Bounds on ground-state correlations in the t–J model on the dimerized chain at n = 3/8

Spin-½ electrons move on an infinite one-dimensional lattice with sites A and B in each cell, and the operators c are projected so that no site is doubly occupied. Each cell's bonds, with the far end's cell offset in brackets, are of two types:
  α (strong): A–B, with t = 1, J = 2
  β (weak): B–A(1), with t = 0.8, J = 1.28
Each site has two bonds.

  H = Σ_bonds [−t T_ij + J(S_i·S_j − (1/4) n_i n_j)],

with T_ij = Σ_σ (c†_iσ c_jσ + h.c.), n_i = n_i↑ + n_i↓ and S_i the spin at i. There are n = 3/8 electrons per site, or 3/4 per cell, and e is the ground-state energy per site. What can be proved about ⟨n(B0) n(A1)⟩ and ⟨T(B0,A1)⟩ and about other local means, in any ground state averaged over the translations and point symmetries of H? Sites are named by position, so B1 is site B of cell 1.

Bounds and proved ranges are rounded outwards (lower ends down, upper ends up), and a tiny safety margin can shift even round values. Percentages and ratios come from the printed numbers.

Averaging also over spin rotations changes none of the means bounded here. The state's expectation values (moments) have the given density, and obey four more kinds of constraint. Minimizing and maximizing a mean over all symmetric moments that do so is a semidefinite program, whose dual certifies the range.

Positivity: ⟨O†O⟩ ≥ 0 for every O on one bond, and for all linear combinations of the following. Operators are taken from windows: those of radius 0 to 10, counted in bonds, around the site A0 hold 1, 3, 5, 7, …, 19 and 21 sites. The largest supplies c_i. That of radius 6 supplies S_i; n_i; c†_i c_j; c_i c_j; ñ_i c_j; S_i c_j; S_i S_j. Here a pair i, j is a bond; ñ_i = n_i − 2/3. Adjoints and all spin components are included. These involve 654 moments and give e ≥ −0.6371.

Energy: a ground state lies below every trial state. Uncorrelated sites, filled at random, have energy about −0.0577. A Fermi sea with one fixed spin direction on each site (a net spin of 0.19 per site) gives e ≤ −0.5317. Matrix-product states of bond dimension 16, 40 and 100 give e ≤ −0.6242, −0.6254 and −0.6256. So the moments' energy is held below −0.6256.

Stationarity: ⟨[H, O]⟩ = 0 for every number-conserving O. A search among O of low degree gave 13 independent equations with no new moments, raising the bound to −0.6363.

Stability: the state is a ground state of H − μN for some chemical potential μ, so ⟨O†[H − μN, O]⟩ ≥ 0. This is imposed for linear combinations of one-site operators from the window of radius 6. Since μ is unknown, they have to conserve N. For Hermitian O it is the sum rule ⟨[O, [H, O]]⟩ ≥ 0:
  O = n(B0) gives ⟨T(A0,B0)⟩ + 0.8⟨T(B0,A1)⟩ ≥ 0;
  O = Sᶻ(B0) gives 0.25⟨T(A0,B0)⟩ − (4/3)⟨S(A0)·S(B0)⟩ + 0.2⟨T(B0,A1)⟩ − (64/75)⟨S(B0)·S(A1)⟩ ≥ 0.

The table has the proved ranges as constraints are added, and then as some are weakened again.
constraints | ⟨n(B0) n(A1)⟩ | ⟨T(B0,A1)⟩ | seconds
single bonds and energy | 0.000 to 0.309 | 0.132 to 0.751 | <0.1
positivity and energy | 0.015 to 0.140 | 0.453 to 0.704 | 3
+ stationarity | 0.031 to 0.132 | 0.473 to 0.651 | 3
+ stability | 0.031 to 0.132 | 0.473 to 0.651 | 3
all four, with the mean-field ceiling −0.5317 | 0.000 to 0.284 | 0.120 to 0.737 | 3
no energy ceiling | 0.000 to 0.376 | −0.001 to 0.748 | 2
no energy ceiling and no stability | 0.000 to 0.376 | −0.749 to 0.748 | 2
For ⟨n(B0) n(A1)⟩, stationarity narrows the range by 19%. With no ceiling it is 3.7 times as wide. For ⟨T(B0,A1)⟩, stationarity narrows the range by 29%. With no ceiling it is 4.2 times as wide, and there stability cuts 50% of the range.

With all constraints, the proved ranges are these, beside uncertified values.
mean | bonds apart | proved range | best trial state | mean field
⟨T(B0,A1)⟩ | 1 | 0.473 to 0.651 | 0.560 | 0.537
⟨T(A0,B0)⟩ | 1 | 0.392 to 0.637 | 0.521 | 0.634
⟨T(A0,A1)⟩ | 2 | 0.371 to 0.500 | 0.447 | 0.225
⟨T(B0,A2)⟩ | 3 | 0.098 to 0.424 | 0.293 | −0.103
⟨T(A0,B1)⟩ | 3 | 0.116 to 0.446 | 0.343 | −0.052
⟨S(A0)·S(B0)⟩ | 1 | −0.120 to −0.030 | −0.072 | 0.010
⟨S(B0)·S(A1)⟩ | 1 | −0.083 to −0.017 | −0.047 | 0.017
⟨S(A0)·S(A1)⟩ | 2 | −0.083 to −0.008 | −0.043 | 0.032
⟨S(A0)·S(B1)⟩ | 3 | −0.104 to 0.073 | −0.022 | 0.035
⟨S(B0)·S(A2)⟩ | 3 | −0.106 to 0.075 | −0.021 | 0.035
⟨n(B0) n(A1)⟩ | 1 | 0.031 to 0.132 | 0.082 | 0.068
⟨n(A0) n(B0)⟩ | 1 | 0.047 to 0.168 | 0.106 | 0.040
⟨n(A0) n(A1)⟩ | 2 | 0.065 to 0.153 | 0.109 | 0.128
⟨n(A0) n(B1)⟩ | 3 | 0.048 to 0.205 | 0.121 | 0.140
⟨n(B0) n(A2)⟩ | 3 | 0.051 to 0.214 | 0.128 | 0.138
⟨n(A0) n(A2)⟩ | 4 | 0.065 to 0.208 | 0.135 | 0.134

The sign of the spin correlation is antiferromagnetic for ⟨S(A0)·S(B0)⟩, ⟨S(B0)·S(A1)⟩ and ⟨S(A0)·S(A1)⟩, and left open for ⟨S(A0)·S(B1)⟩ and ⟨S(B0)·S(A2)⟩. The ranges exclude the mean-field value of 7 of these means. The energy itself is known to 1.9% of the 0.5679 gained over the uncorrelated sites: −0.6363 ≤ e ≤ −0.6256.